Bottom of the lowest band, from local energies, in a hexagonal lattice with space group P6̄m2

A particle in the infinite continuum has H = −∇² + V, where

V = −0.2 C₁ − 0.2 C₂
C₁ = sin x − sin y − sin(x − y)
C₂ = [cos x + cos y + cos(x − y)] cos z

The coordinates are the phases bᵢ·r of the cell's reciprocal basis, so ∇² = ∂x² + ∂x∂y + ∂y² + 0.5∂z², with energies in units of ħ²b₁²/2m. Reciprocal vectors G = (h, j, l) have integer entries, and |G|² = h² + hj + j² + 0.5l². Bound the least energy E₀, which is measured from V's mean.

Bounds and percentage ranges are rounded outwards (lower limits down, upper ones up). Percentages come from the printed numbers.

Term by term V ≥ −(0.2×3 + 0.2×3) = −1.2, and subdividing the cell proves V ≥ v = −0.82. To improve on E₀ ≥ −0.82, write H = (∇ + ∇S)†·(∇ + ∇S) + ε, with S real and periodic. Here ε = V + ∇²S − |∇S|² is the local energy of exp(−S). The first term is nonnegative and annihilates exp(−S), so min ε ≤ E₀ ≤ max ε (Barta).

Build S from C₁ and C₂. Each symmetrized wave C below has −∇²C = tC, so its coefficient in ∇Cᵢ·∇Cⱼ is that in CᵢCⱼ times (tᵢ + tⱼ − t)/2.

wave | t | size at most
C₁ | 1 | 3
C₂ | 1.5 | 3
C₃ = cos x + cos y + cos(x − y) | 1 | 3
C₄ = [sin x − sin y − sin(x − y)] cos z | 1.5 | 3
C₅ = cos 2z | 2 | 1
C₆ = cos(2x − y) + cos(x − 2y) + cos(x + y) | 3 | 3
C₇ = [cos x + cos y + cos(x − y)] cos 2z | 3 | 3
C₈ = cos 2x + cos 2y + cos(2x − 2y) | 4 | 3
C₉ = [sin 2x − sin 2y − sin(2x − 2y)] cos z | 4.5 | 3
C₁₀ = [cos(2x − y) + cos(x − 2y) + cos(x + y)] cos 2z | 5 | 3
C₁₁ = [cos 2x + cos 2y + cos(2x − 2y)] cos 2z | 6 | 3

C₁² = 3/2 − C₃ + C₆ − (1/2) C₈, so |∇C₁|² = 3/2 − (1/2) C₃ − (1/2) C₆ + (1/2) C₈
C₁C₂ = −C₄ + (1/2) C₉, so ∇C₁·∇C₂ = −(1/2) C₄ − (1/2) C₉
C₂² = 3/4 + (1/2) C₃ + (3/4) C₅ + (1/2) C₆ + (1/2) C₇ + (1/4) C₈ + (1/2) C₁₀ + (1/4) C₁₁, so |∇C₂|² = 9/8 + (1/2) C₃ + (3/8) C₅ − (1/8) C₈ − (1/2) C₁₀ − (3/8) C₁₁

For S = s₁C₁ + s₂C₂, ε has mean −1.5 s₁² − 1.125 s₂², and its terms include C₁ times −0.2 − s₁ and C₂ times −0.2 − 1.5 s₂.

The coefficients −0.2 and −2/15 would make ∇²S cancel V. Tuned for a term-by-term estimate, S = −0.19 C₁ − 0.13 C₂ gives
ε = −0.0731625 − 0.01 C₁ − 0.005 C₂ + 0.0096 C₃ + 0.0247 C₄ − 0.0063375 C₅ + 0.01805 C₆ − 0.0159375 C₈ + 0.0247 C₉ + 0.00845 C₁₀ + 0.0063375 C₁₁.
The waves add up to at most 0.37467 in size, so E₀ ≥ −0.4479.

Tuned for the true minimum, S = −0.19 C₁ − 0.12 C₂ gives
ε = −0.07035 − 0.01 C₁ − 0.02 C₂ + 0.01085 C₃ + 0.0228 C₄ − 0.0054 C₅ + 0.01805 C₆ − 0.01625 C₈ + 0.0228 C₉ + 0.0072 C₁₀ + 0.0054 C₁₁.
At (0, π, π), ε ≈ −0.1644, and subdivision proves −0.1764 ≤ ε ≤ 0.061 everywhere.

Since min ε is concave in S, it can be maximized numerically, and then proved by subdivision. The listed waves join S in order of their terms' sizes in the last ε above. The shortfall is measured from the upper end of −0.07956 ≤ E₀ ≤ −0.07955, which Ritz's method and a Schur complement give in 804 fully symmetric functions (the ground state is positive, so it has that symmetry).

waves in S | rounded coefficients of C₁, C₂ | E₀ ≥ | relative shortfall | time
C₁ and C₂ | −0.19, −0.12 | −0.1756 | 121% | 84 ms
+ C₄, C₉ | −0.17, −0.15 | −0.1394 | 75% | 0.4 s
+ C₃, C₆, C₈ | −0.20, −0.13 | −0.1183 | 49% | 0.6 s
+ C₅, C₇, C₁₀, C₁₁ | −0.19, −0.14 | −0.1011 | 27% | 2.2 s
+ 11 more from the previous row's ε | −0.20, −0.13 | −0.0849 | 6.7% | 0.8 s

Second-order perturbation theory gives −0.2²×(3/2)/1 − 0.2²×(3/4)/1.5 ≈ −0.08000, which is provably too low, by 0.55% to 0.57% of |E₀|.

Scale V by λ, and compare the first row's bound and relative shortfall with those of the Schur complement on the 6 functions of least t, which lowers λV among the rest to a floor proved afresh for each λ. Barta's bounds use the unrounded coefficients.

λ | E₀ at most | floor of λV | rounded coefficients in S | Barta | Schur
0.25 | −0.00499724 | −0.205 | −0.050, −0.032 | −0.01173 (135%) | −0.00499775 (0.010%)
1 | −0.07955 | −0.82 | −0.19, −0.12 | −0.1756 (121%) | −0.08012 (0.72%)
4 | −1.18 | −3.28 | −0.45, −0.30 | −1.62 (37%) | −1.56 (32%)
16 | −8.64 | −13.2 | −0.96, −0.65 | −9.39 (8.7%) | −12.58 (46%)

Barta's bound is the higher only at λ = 16.